Frustrating spins 5/2 on an edge-capped tetrahedron

All 5 sites have spin s = 5/2. H = Σ J Sᵢ·Sⱼ over 8 bonds:
J = 2 on 1–5, 2–5
J = 1 on 1–3, 2–3, 3–4
J = x on 1–2, 1–4, 2–4
As x rises from 0, bound the first point x* at which the ground state's total spin changes.

Bounds are rounded outwards (lower ones down, upper ones up), and the intercepts and slopes of the states' lines are rounded up. Percentages come from the printed bounds.

Write H = A + xB. For x ≤ 0, Lieb–Mattis applies to the sublattices {1,2,4} and {3,5}, of spins 3×5/2 = 15/2 and 2×5/2 = 5, so S = 5/2. Let E be the lowest energy with S = 5/2, and F that of the other 12 sectors. Certified diagonalization (<0.1 s) gives, at x = 0:
S | multiplets | energy ≥ | slope ⟨B⟩ ≤
1/2 | 45 | −44.656 | 3.272
3/2 | 84 | −47.729 | 9.774
5/2 | 111 | −50.746 | 17.818
7/2 | 120 | −47.138 | 17.391
9/2 | 115 | −42.430 | 16.971
11/2 | 100 | −36.577 | 16.611
The 7 sectors left out have energy ≥ −29.526.

Split B into solvable pieces, with S(…) summing spins:
  0.5 S(1,2,4)² ≥ 0.5×(1/2)×(3/2) = 0.375
Subtract the squares' s(s+1) terms, 1.5×8.75 = 13.125. So B ≥ 0.375 − 13.125 = −12.75. By Weyl, F ≥ −47.729 − 12.75x while E's state at x = 0 gives E ≤ −50.745 + 17.818x, so x* ≥ 3.016/30.568 ≥ 0.0986.

E and F are concave, so they lie above their chords and below their states' lines ⟨A⟩ + x⟨B⟩. The spin holds while one of E's lines is under F's chords, and has changed once one of F's lines is under E's chords. A coarse scan first finds the spin changed at x = 0.5, so start there.
x = 0.5: E ≥ −42.48 with line −48.405 + 11.852x, and F ≥ −43.575 (S = 3/2) with line −45.891 + 4.636x.
  −50.745 + 17.818x minus F's chord is −3.016 at 0 and 1.739 at 0.5, so x* ≥ 0.5×3.016/4.755 ≥ 0.317.
  −45.891 + 4.636x minus E's chord is 4.855 at 0 and −1.093 at 0.5, so x* ≤ 0.5×4.855/5.948 ≤ 0.409.
x = 0.35: E ≥ −44.698 with line −50.401 + 16.296x, and F ≥ −44.557 (S = 3/2) with line −47.31 + 7.871x.
  [0, 0.35] is safe: at worst, at 0.35, −44.697 < −44.557.
  −50.401 + 16.296x minus F's chord is −0.1404 at 0.35 and 1.322 at 0.5, so x* ≥ 0.35 + 0.15×0.1404/1.4624 ≥ 0.3644.
  −47.31 + 7.871x minus E's chord is 0.14285 at 0.35 and −0.8945 at 0.5, so x* ≤ 0.35 + 0.15×0.14285/1.03735 ≤ 0.3707.
x = 0.375: E ≥ −44.2941 with line −50.2915 + 15.9934x, and F ≥ −44.3634 (S = 3/2) with line −47.1932 + 7.5463x.
  −50.2915 + 15.9934x minus F's chord is −0.13681 at 0.35 and 0.069425 at 0.375, so x* ≥ 0.35 + 0.025×0.13681/0.206235 ≥ 0.3665.
  −47.1932 + 7.5463x minus E's chord is 0.146005 at 0.35 and −0.0692375 at 0.375, so x* ≤ 0.35 + 0.025×0.146005/0.2152425 ≤ 0.3670.

So 0.3665 ≤ x* ≤ 0.3670. The width is 0.14% of the lower end, and Weyl's bound reached 27% of that end. To first order in x, S = 3/2 would cross at (−47.729 + 50.746)/(17.818 − 9.774) ≈ 0.375. Classical spins start to cant near 0.333. Further diagonalization finds a ground state with S = 3/2 at x = 0.368, 0.5 and 1; S = 5/2 at x = 1.5, 2 and 3; S = 7/2 at x = 5; S = 9/2 at x = 10.